Onsager's bound for 16 ions in an anisotropic harmonic trap

16 classical point ions move in three dimensions: 10 of kind A (charge q = 1) and 6 of kind B (charge q = 8). A pair at distance r has the energy qq′/r, and the trap gives each particle q(x² + y² + 9z²)/2. Enclose the lowest energy E₀.

Bounds are rounded outwards (lower ones down, upper ones up), and the balanced spring constants down. Gaps come from the printed bounds.

Onsager's idea is to smear each charge over a ball of radius a. By Newton's theorem that can only lower the repulsions, and it adds the self-energy 3q²/(5a). The result is a charged fluid, whose energy is convex in its density, so it can't lie below the fluid's equilibrium.

The fluid. A uniform ellipsoid with charge Q = 58 cancels the trap if its semi-axes have the product 3Q/11 = 174/11 and its depolarizing factors are 1/11, 1/11 and 9/11. The semi-axes X, Y, Z = 4.88084, 4.88084, 0.664 balance spring constants of 0.99999, 0.99999, 8.99998, just below the true ones, which keeps the bound valid. Its energy is 0.9Q² R_F(X², Y², Z²) = 3027.6 × 0.296627 ≈ 898.1, with Carlson's elliptic integral.

Smearing also raises a particle's trap energy by (11/10)qa². The two costs are least at a³ = (3/11)q, when the ball has the fluid's density, and then total 0.9q²/a. The table uses the unrounded a.
kind | a | cost each | cost in all
A | 0.6485 | 1.38782 | 13.9
B | 1.297 | 44.41022 | 266.5
Subtracting 280.4 gives E₀ ≥ 617.7.

The best of 300 numerical descents gives 617.7 ≤ E₀ ≤ 647.6. Smearing adds 16.99 to each of its second moments Σqx², which the table compares with the fluid's.
axis | fluid's edge | farthest particle | fluid's moment | crystal's | smeared crystal's
x | 4.88 | 3.91 | 276.3 | 215.6 | 232.6
y | 4.88 | 3.95 | 276.3 | 216.1 | 233.1
z | 0.66 | 0.00 | 5.114 | 0 | 16.99

Overlapping balls account for under 0.1% of the gap (uncertified, from unrounded values): 4 AA pairs within 1.30, the closest at 1.22. The rest is the smeared crystal's energy above the fluid's. Relative to the correlation energy, 250.5, by which the crystal undercuts the 898.1 of the fluid, the gap is 12%. Other shapes, each at its best size, do no better:
smearing | lower bound | gap
hollow spheres | 603.7 | 18%
Gaussian clouds | 608.2 | 16%
balls of one radius, 1.228 | 609.3 | 15%

By the virial theorem the trap holds a third of E₀, so in any ground state its energy is between 205.9 and 215.9.